Which importance score picks the best cubic operators

Example 1: BC at 1.16 Å (quartet), in cc-pVDZ

BC, with its nuclei 1.16 Å apart along z. We keep 7 electrons in 26 localized ROHF/cc-pVDZ orbitals of the quartet, and freeze 4 core electrons. Filled in Hartree–Fock: 1 = σ(B–C), 2 = sp(C). Half filled: 3 = sp(B), 4 = πx(B–C), 5 = πy(B–C). Empty: 6 = πx*(B–C), 7 = πy*(B–C), 8 = σ*(B–C). Outer (empty, and beyond the valence shells): 9–17 = s, px, py, pz, dxy, dyz, dz², dxz, dx²−y² on B; 18–26 = s, px, py, pz, dxy, dyz, dz², dxz, dx²−y² on C.

H is the Hamiltonian in these orbitals, defined by its integrals rounded to doubles, and E₀ is its lowest quartet energy, in this finite basis and not the continuum. Energies are in millihartree, measured from the Hartree–Fock energy, rounded to −62.21685 hartree. Hartree–Fock means the solution that our iterations reach, which need not be the lowest. Bounds are proved, rounding errors included, and other numbers are only computed. The bounds are rounded outwards, and the windows between them come from the printed numbers. A solve can stop short of its optimum, usually by under 0.1 millihartree, so two solves of the same program can differ slightly.

A lower bound L comes from a semidefinite program that writes H − L as a sum of squares, plus terms that vanish at this electron number and spin. The P, Q and G conditions supply the squares O†O in which O is a sum of terms a_p a_q (P), of terms a†_p a†_q (Q), or of terms a†_p a_q and a constant (G). The T2′ condition supplies (C + u)†(C + u) + (C + v)(C + v)†, whose three-body parts cancel. Here C is a sum of cubic terms a†_p a_q a_r, and u and v are sums of single annihilators. We take the state with S_z = S, and use the terms of T2′ that change S_z by ½. The dual program minimizes the energy over one- and two-electron density matrices that give the vanishing terms a zero mean and no allowed square a negative one. No real state need have these relaxed density matrices. A square's mean is a quadratic form in its coefficients, so each condition says that this form's matrix has no negative eigenvalue. To write it, we normal-order the terms with respect to Hartree–Fock, and count distinct products of spin-orbital operators as orthonormal.

An upper bound comes from a trial state, for which we try two or more choices of orbitals and starting point, suggested by a rough solve with T2′, and keep the most promising. Apart from the bound, we compute the state's second-order perturbation correction, from a random sample of its terms if there are too many to sum.

A selected-CI trial state of about 1 million determinants in natural orbitals gives E₀ ≤ −160.1, and second-order perturbation theory would lower its energy by less than 0.01. P, Q and G give E₀ ≥ −197.0, so the window between the bounds is 36.9 wide.

The whole T2′ matrix has rows for 26³ = 17576 index triples pqr. It gives E₀ ≥ −162.1, a window of 2.0. We now start from no triples, and add them in batches. In each round every score below proposes the remaining triples that it ranks highest, we solve with each proposal, and we keep the one that gains most. The batches' sizes are drawn at random, first as 2% to 4% of all triples and then as 45% to 90% of those that we have, and rounded to one figure. We stop once we have 97% of the whole matrix's gain, or when the next batch, before rounding, would take us past 70% of its triples. The triples pqr and prq go together, with the larger of their scores. We work out the scores with energies in hartree, and add 10⁻⁷ d_p d_q d_r to break ties. Here d_p is how far the trial state's occupation of p lies from Hartree–Fock's, plus 1 if p is half filled, and Γ_ps,qr = Σ_στ ⟨a†_pσ a†_sτ a_rτ a_qσ⟩ is the two-electron density matrix.
- least change: the least of d_p, d_q and d_r.
- median change: the median of d_p, d_q and d_r.
- occupied annihilators: how many of q and r are occupied in Hartree–Fock.
- relaxed Γ: the sum of Γ_ps,qr² over s in the present relaxed density matrices, for p and s different from q and r.
- trial Γ: the sum of Γ_ps,qr² over s in the trial state, for p and s different from q and r.
- eigenvectors: the squared coefficient of the triple in the ten lowest eigenvectors of the whole T2′ matrix at the present relaxed density matrices, each weighted by the size of its eigenvalue, and averaged over pqr and prq.
- weighted eigenvectors: the triple's diagonal element in the whole T2′ matrix at the present relaxed density matrices, times its squared coefficient in the ten lowest eigenvectors, each weighted by the size of its eigenvalue, and averaged over pqr and prq.

In order of the orbitals, d = 0.048, 1.001, 1.009, 1.032, 1.902, 0.036, 0.071, 0.010, 0.004, 0.002, 0.004, 0.004, 0.003, 0.003, 0.001, 0.002, 0.003, 0.004, 0.003, 0.006, 0.005, 0.004, 0.006, 0.006, 0.004, 0.004.

Before trying a change, we find the lowest and the fifth-lowest eigenvalue of the enlarged T2′ matrix at the present relaxed density matrices, in thousandths. A negative eigenvalue is a violation, and any above −0.05 is shown as 0. For each proposal we also give its two highest triples, and its commonest patterns. A pattern such as e†ff says that p is an empty valence orbital and q and r are filled, and h is half filled, and o is outer.

Round 1, with a batch of at most 500 triples.
score | highest triples | patterns | lowest eigenvalue | fifth
least change | (5,5,5) (4,5,5) | h†he 11%, e†he 11% | −19.8 | −12.6
median change | (5,5,5) (4,5,5) | h†ho 45%, o†hh 22%, h†he 11% | −3.9 | −3.0
occupied annihilators | (5,5,5) (4,5,5) | o†hh 32%, o†fh 25% | −14.9 | −4.9
relaxed Γ | (6,5,4) (7,5,4) | o†fh 14%, h†oo 12%, o†hh 10% | −10.7 | −3.0
trial Γ | (7,5,5) (5,7,7) | o†fh 15%, h†oo 13%, h†eo 10% | −3.8 | −1.7
eigenvectors | (1,2,2) (7,6,5) | h†he 6.8%, e†he 6.8% | −27.4 | −14.4
weighted eigenvectors | (2,2,2) (4,4,1) | f†oo 9.4% | −32.2 | −16.5
Gains (here and below, from the unrounded bounds), largest first: weighted eigenvectors 8.2, eigenvectors 6.9, occupied annihilators 5.8, least change 4.1, relaxed Γ 2.3, trial Γ 0.77, median change 0.42.
The best proposal makes 500 triples and gives E₀ ≥ −188.8, a window of 28.7.

Round 2, with a batch of at most 300 triples.
score | highest triples | patterns | lowest eigenvalue | fifth
least change | (5,4,4) (3,5,4) | e†he 13% | −2.3 | −2.0
median change | (6,5,5) (8,5,5) | h†ho 49%, o†hh 28% | −1.8 | −1.1
occupied annihilators | (5,4,4) (3,5,4) | o†hh 47%, o†fh 29% | −3.8 | −1.4
relaxed Γ | (24,1,1) (20,5,1) | o†fh 26%, o†hh 20%, h†oo 12% | −2.8 | −2.2
trial Γ | (20,5,1) (20,5,5) | o†fh 25%, o†hh 17%, h†oo 15% | −5.1 | −1.9
eigenvectors | (5,6,4) (4,7,5) | o†eo 31%, e†ho 15% | −3.4 | −2.4
weighted eigenvectors | (3,7,3) (4,7,5) | h†oo 19%, f†eo 16%, h†ho 11% | −5.6 | −3.6
Gains, largest first: relaxed Γ 5.3, weighted eigenvectors 3.5, occupied annihilators 3.3, trial Γ 3.2, eigenvectors 2.0, least change 1.3, median change 0.97.
The best proposal makes 799 triples and gives E₀ ≥ −183.4, a window of 23.3.

Round 3, with a batch of at most 700 triples.
score | highest triples | patterns | lowest eigenvalue | fifth
least change | (5,4,4) (3,5,4) | h†ho 6.9% | −3.1 | −2.5
median change | (6,5,5) (24,5,5) | h†ho 42%, o†hh 15%, h†fo 11% | −3.3 | −1.9
occupied annihilators | (5,4,4) (3,5,4) | h†ho 29%, o†fh 20%, o†hh 15% | −3.5 | −2.1
relaxed Γ | (7,4,4) (4,7,7) | h†oo 24%, f†oo 17%, o†fh 14% | −5.8 | −2.3
trial Γ | (1,13,4) (5,22,22) | h†oo 22%, f†oo 14%, o†fh 11% | −7.1 | −1.9
eigenvectors | (5,4,4) (5,6,4) | o†eo 23%, o†ho 18% | −4.9 | −3.0
weighted eigenvectors | (5,4,4) (4,7,7) | h†oo 22%, h†eo 12%, f†oo 11% | −7.6 | −3.7
Gains, largest first: occupied annihilators 8.3, relaxed Γ 8.1, median change 5.8, trial Γ 5.8, weighted eigenvectors 5.0, eigenvectors 4.4, least change 4.1.
The best proposal makes 1498 triples and gives E₀ ≥ −175.2, a window of 15.1.

Round 4, with a batch of at most 1000 triples.
score | highest triples | patterns | lowest eigenvalue | fifth
least change | (4,7,7) (7,7,7) | o†ho 9.6% | −2.4 | −1.4
median change | (4,18,4) (4,13,4) | h†fo 15%, f†ho 12%, e†ho 11% | −3.2 | −1.6
occupied annihilators | (3,9,2) (3,12,4) | e†ho 20%, o†he 20%, h†fo 14% | −3.6 | −1.8
relaxed Γ | (1,11,2) (1,13,5) | h†oo 27%, f†oo 22%, f†eo 10% | −5.2 | −2.2
trial Γ | (1,13,4) (5,22,22) | h†oo 27%, f†oo 21%, h†eo 10% | −5.5 | −1.7
eigenvectors | (8,7,5) (8,6,4) | o†ho 22%, o†eo 14% | −4.5 | −2.5
weighted eigenvectors | (4,7,7) (5,6,6) | h†oo 16%, f†oo 13%, h†eo 11% | −6.1 | −2.4
Gains, largest first: eigenvectors 5.8, weighted eigenvectors 5.3, occupied annihilators 5.0, relaxed Γ 4.9, trial Γ 4.0, median change 3.8, least change 3.4.
The best proposal makes 2498 triples and gives E₀ ≥ −169.3, a window of 9.2.

Round 5, with a batch of at most 2000 triples.
score | highest triples | patterns | lowest eigenvalue | fifth
least change | (1,7,4) (1,6,5) | o†oo 14%, o†eo 13%, o†ho 11% | −1.0 | −0.6
median change | (4,18,4) (4,13,4) | h†eo 13%, e†ho 12%, o†he 12% | −2.1 | −1.1
occupied annihilators | (3,12,4) (4,12,3) | o†ho 40%, e†ho 12%, o†he 12% | −1.7 | −1.0
relaxed Γ | (1,10,2) (1,11,2) | h†oo 25%, f†oo 18% | −3.1 | −1.3
trial Γ | (1,13,4) (5,22,22) | h†oo 23%, f†oo 19% | −3.1 | −1.2
eigenvectors | (23,7,2) (6,10,1) | o†ho 19%, o†eo 16%, o†fo 14% | −2.7 | −1.3
weighted eigenvectors | (3,12,2) (1,20,7) | h†oo 22%, f†oo 16% | −3.8 | −1.8
Gains, largest first: weighted eigenvectors 4.8, eigenvectors 4.6, relaxed Γ 4.3, trial Γ 4.1, median change 3.9, occupied annihilators 3.5, least change 2.2.
The best proposal makes 4498 triples and gives E₀ ≥ −164.5, a window of 4.4.

Round 6, with a batch of at most 4000 triples.
score | highest triples | patterns | lowest eigenvalue | fifth
least change | (1,7,4) (1,6,5) | o†oo 28%, o†eo 16%, o†ho 15% | −0.5 | −0.4
median change | (4,13,4) (4,15,5) | o†eo 17%, o†ho 16%, o†fo 12% | −0.5 | −0.4
occupied annihilators | (3,18,4) (4,18,3) | o†ho 41%, o†fo 30% | −0.5 | −0.4
relaxed Γ | (2,18,4) (4,25,11) | o†ho 20%, o†oo 17%, o†fo 17% | −0.6 | −0.5
trial Γ | (2,18,4) (4,25,11) | o†ho 21%, o†fo 17%, o†oo 17% | −0.5 | −0.4
eigenvectors | (11,11,2) (10,10,2) | o†oo 31%, o†ho 23%, o†fo 17% | −0.9 | −0.6
weighted eigenvectors | (4,13,4) (5,16,7) | o†oo 22%, o†ho 18%, o†fo 14% | −0.9 | −0.6
Gains, largest first: weighted eigenvectors 2.0, eigenvectors 2.0, occupied annihilators 1.8, relaxed Γ 1.8, trial Γ 1.7, median change 1.6, least change 1.5.
The best proposal makes 8497 triples and gives E₀ ≥ −162.5, a window of 2.4.

So 48% of the triples gain 34.5 of the possible 34.9, or 99%.

Example 2: H₂B···H···CH₂CH₃ with H1 2.46 Å from B and 1.09 Å from C5 (doublet), in the valence orbitals of 6-31G

The definitions and methods carry over from above, with every symbol now referring to this example.

The reacting complex H₂B···H···CH₂CH₃, with H1 2.46 Å from B and 1.09 Å from C5, in a straight line. Its nuclei are fixed at these points, in Å:
H1 0.437 0.361 0
B −0.168 2.745 0
H3 0.666 3.558 0
H4 −1.289 3.061 0
C5 0.705 −0.696 0
C6 −0.543 −1.565 0
H7 1.311 −0.895 0.882
H8 1.311 −0.895 −0.882
H9 −1.148 −1.366 0.882
H10 −0.275 −2.619 0
H11 −1.148 −1.366 −0.882
We keep 19 electrons in 20 localized ROHF/6-31G valence orbitals of the doublet, freeze 6 core electrons and leave out everything beyond the span of the intrinsic atomic orbitals (built on a minimal ANO-RCC basis). Filled in Hartree–Fock: 1 = σ(H1–C5), 2 = σ(B–H3), 3 = σ(B–H4), 4 = σ(C5–C6), 5 = σ(C5–H7), 6 = σ(C5–H8), 7 = σ(C6–H9), 8 = σ(C6–H10), 9 = σ(C6–H11). Half filled: 10 = sp(B). Empty: 11 = σ*(H1–C5), 12 = p(B), 13 = σ*(B–H3), 14 = σ*(B–H4), 15 = σ*(C5–C6), 16 = σ*(C5–H7), 17 = σ*(C5–H8), 18 = σ*(C6–H9), 19 = σ*(C6–H10), 20 = σ*(C6–H11).

H is the Hamiltonian in these orbitals, defined by its integrals rounded to doubles, and E₀ is its lowest doublet energy, in this finite basis and not the continuum. Energies are in millihartree, measured from the Hartree–Fock energy, rounded to −104.93022 hartree.

A selected-CI trial state of about 2 million determinants in localized orbitals gives E₀ ≤ −176.9, and second-order perturbation theory would lower its energy by 0.04. P, Q and G give E₀ ≥ −233.5, so the window between the bounds is 56.6 wide.

The whole T2′ matrix has rows for 20³ = 8000 index triples pqr. It gives E₀ ≥ −177.8, a window of 0.9. We now start from no triples, and add them in batches.
- exchange: the exchange integral (pq|qp) times d_r.
- integrals: the sum of (pq|sr)² over s ≠ r.
- discrepancy: the sum over s of the squared difference between the present relaxed Γ_ps,qr and the trial state's.

In order of the orbitals, d = 0.022, 0.023, 0.023, 0.025, 0.022, 0.022, 0.022, 0.022, 0.022, 1.002, 0.022, 0.013, 0.017, 0.017, 0.025, 0.022, 0.022, 0.022, 0.022, 0.022.

A pattern such as e†ff says that p is an empty valence orbital and q and r are filled, and h is half filled.

Round 1, with a batch of at most 200 triples.
score | highest triples | patterns | lowest eigenvalue | fifth
least change | (10,10,10) (10,15,10) | f†ff 22%, f†fh 16%, f†fe 16% | −1.9 | −1.3
occupied annihilators | (10,10,10) (15,10,10) | f†fh 41%, h†ff 21%, e†fh 19% | −2.3 | −0.1
exchange | (8,10,8) (7,10,7) | e†he 40%, f†he 22%, e†fh 21% | −3.7 | −2.8
integrals | (1,11,1) (11,1,1) | e†fe 28%, f†fe 27%, e†ee 23% | −12.0 | −7.2
discrepancy | (20,6,5) (18,6,5) | f†ee 47%, e†ff 47% | −11.8 | −5.6
eigenvectors | (4,15,4) (15,4,4) | e†ee 36%, f†ff 25%, f†fe 21% | −15.2 | −10.3
Gains (here and below, from the unrounded bounds), largest first: eigenvectors 6.3, integrals 6.2, discrepancy 2.9, exchange 0.30, least change 0.02, occupied annihilators 0.00.
The best proposal makes 200 triples and gives E₀ ≥ −227.3, a window of 50.4.

Round 2, with a batch of at most 100 triples.
score | highest triples | patterns | lowest eigenvalue | fifth
least change | (10,10,10) (10,15,10) | f†fh 18%, f†fe 16%, f†ff 10% | −2.9 | −1.9
occupied annihilators | (10,10,10) (15,10,10) | f†fh 28%, e†fh 20%, h†fh 18% | −2.5 | −1.3
exchange | (8,10,8) (7,10,7) | f†he 22%, e†fh 22%, e†he 22% | −3.3 | −2.4
integrals | (9,20,20) (20,20,9) | e†fe 48%, f†fe 40% | −3.1 | −2.4
discrepancy | (16,9,7) (12,10,1) | e†ff 54%, f†fh 18%, f†ee 18% | −5.7 | −4.4
eigenvectors | (12,12,12) (12,12,2) | f†fe 20%, f†ff 15%, e†ee 14% | −15.8 | −7.0
Gains, largest first: discrepancy 3.2, eigenvectors 2.3, integrals 2.2, exchange 0.87, occupied annihilators 0.35, least change 0.22.
The best proposal makes 300 triples and gives E₀ ≥ −224.0, a window of 47.1.

Round 3, with a batch of at most 100 triples.
score | highest triples | patterns | lowest eigenvalue | fifth
least change | (10,10,10) (10,15,10) | f†fe 16%, f†ff 14%, f†fh 12% | −2.2 | −1.3
occupied annihilators | (10,10,10) (15,10,10) | f†fh 28%, e†fh 20%, h†fh 18% | −2.1 | −1.4
exchange | (11,11,10) (19,19,10) | e†he 40%, f†he 22%, e†fh 22% | −3.8 | −2.0
integrals | (9,20,20) (20,20,9) | e†fe 48%, f†fe 40% | −2.8 | −2.5
discrepancy | (20,8,4) (16,4,1) | f†ff 28%, e†ff 26%, f†ee 20% | −4.8 | −3.7
eigenvectors | (12,12,12) (3,12,2) | e†ee 20%, f†fe 18%, f†ff 16% | −19.9 | −7.3
Gains, largest first: integrals 3.1, discrepancy 2.8, eigenvectors 2.2, exchange 0.94, occupied annihilators 0.43, least change 0.25.
The best proposal makes 399 triples and gives E₀ ≥ −220.9, a window of 44.0.

Round 4, with a batch of at most 300 triples.
score | highest triples | patterns | lowest eigenvalue | fifth
least change | (10,10,10) (10,15,10) | f†ff 36%, f†fh 13%, f†fe 13% | −7.3 | −4.5
occupied annihilators | (10,10,10) (15,10,10) | f†fh 39%, e†fh 26%, h†ff 22% | −4.9 | −3.2
exchange | (11,11,10) (19,19,10) | e†he 27%, f†he 25%, e†fh 25% | −7.5 | −5.1
integrals | (1,16,1) (5,17,5) | f†fe 27%, e†fe 20%, f†ee 15% | −15.3 | −8.6
discrepancy | (20,8,4) (8,12,8) | e†ff 34%, f†ee 31% | −8.7 | −6.8
eigenvectors | (12,12,12) (2,12,3) | e†ee 28%, f†ff 21%, f†fe 18% | −24.5 | −9.8
Gains, largest first: integrals 17.5, discrepancy 10.6, eigenvectors 6.8, least change 4.0, exchange 3.6, occupied annihilators 1.8.
The best proposal makes 698 triples and gives E₀ ≥ −203.5, a window of 26.6.

Round 5, with a batch of at most 600 triples.
score | highest triples | patterns | lowest eigenvalue | fifth
least change | (10,15,10) (15,10,10) | f†fe 18%, f†ff 17% | −6.0 | −4.6
occupied annihilators | (15,10,10) (4,10,10) | e†fh 29%, f†fh 24%, f†ff 15% | −7.1 | −4.3
exchange | (19,19,10) (18,18,10) | e†fe 15%, f†ff 13%, f†fe 13% | −7.2 | −6.3
integrals | (20,18,9) (18,18,6) | e†fe 29%, e†ee 18%, f†fe 11% | −8.4 | −7.6
discrepancy | (20,8,4) (18,8,4) | e†ff 39%, f†ee 38% | −9.0 | −8.1
eigenvectors | (10,10,4) (20,20,17) | e†ee 21%, f†fe 20%, e†fe 18% | −9.4 | −7.3
Gains, largest first: discrepancy 17.3, integrals 16.6, occupied annihilators 7.3, least change 5.8, eigenvectors 4.8, exchange 4.7.
The best proposal makes 1297 triples and gives E₀ ≥ −186.2, a window of 9.3.

Round 6, with a batch of at most 800 triples.
score | highest triples | patterns | lowest eigenvalue | fifth
least change | (10,15,10) (15,10,10) | f†ff 22%, f†fe 21%, f†fh 10% | −2.6 | −2.1
occupied annihilators | (15,10,10) (4,10,10) | f†ff 38%, f†fh 18%, e†fh 16% | −2.4 | −2.1
exchange | (19,19,10) (18,18,10) | f†fe 20%, e†fe 18%, e†ee 13% | −6.6 | −5.2
integrals | (20,18,9) (18,18,6) | e†fe 30%, f†fe 24%, e†ee 16% | −7.3 | −5.0
discrepancy | (10,9,1) (11,10,8) | f†ee 25%, e†ff 18%, e†fh 12% | −7.2 | −4.9
eigenvectors | (18,18,18) (1,9,1) | e†fe 25%, f†fe 24%, f†ff 19% | −7.3 | −6.9
Gains, largest first: integrals 5.7, discrepancy 4.2, eigenvectors 3.1, occupied annihilators 3.0, exchange 2.8, least change 2.1.
The best proposal makes 2097 triples and gives E₀ ≥ −180.5, a window of 3.6.

Round 7, with a batch of at most 2000 triples.
score | highest triples | patterns | lowest eigenvalue | fifth
least change | (15,10,10) (10,15,15) | f†fe 25%, f†ff 18%, e†fe 13% | −4.6 | −2.3
occupied annihilators | (15,10,10) (4,10,10) | f†ff 27%, e†ff 23% | −2.7 | −2.2
exchange | (9,20,10) (20,10,9) | e†fe 27%, f†fe 16%, e†ee 13% | −4.1 | −3.3
integrals | (1,16,10) (10,16,1) | e†fe 24%, f†fe 23%, e†ee 13% | −3.3 | −3.1
discrepancy | (2,15,14) (14,10,1) | f†ee 27%, e†ff 22% | −4.9 | −3.7
eigenvectors | (18,20,3) (20,18,3) | f†fe 27%, e†fe 23%, e†ee 16% | −5.0 | −4.0
Gains, largest first: integrals 2.3, discrepancy 2.2, occupied annihilators 2.0, least change 1.3, exchange 1.3, eigenvectors 0.74.
The best proposal makes 4097 triples and gives E₀ ≥ −178.1, a window of 1.2.

So 51% of the triples gain 55.4 of the possible 55.7, or 99%.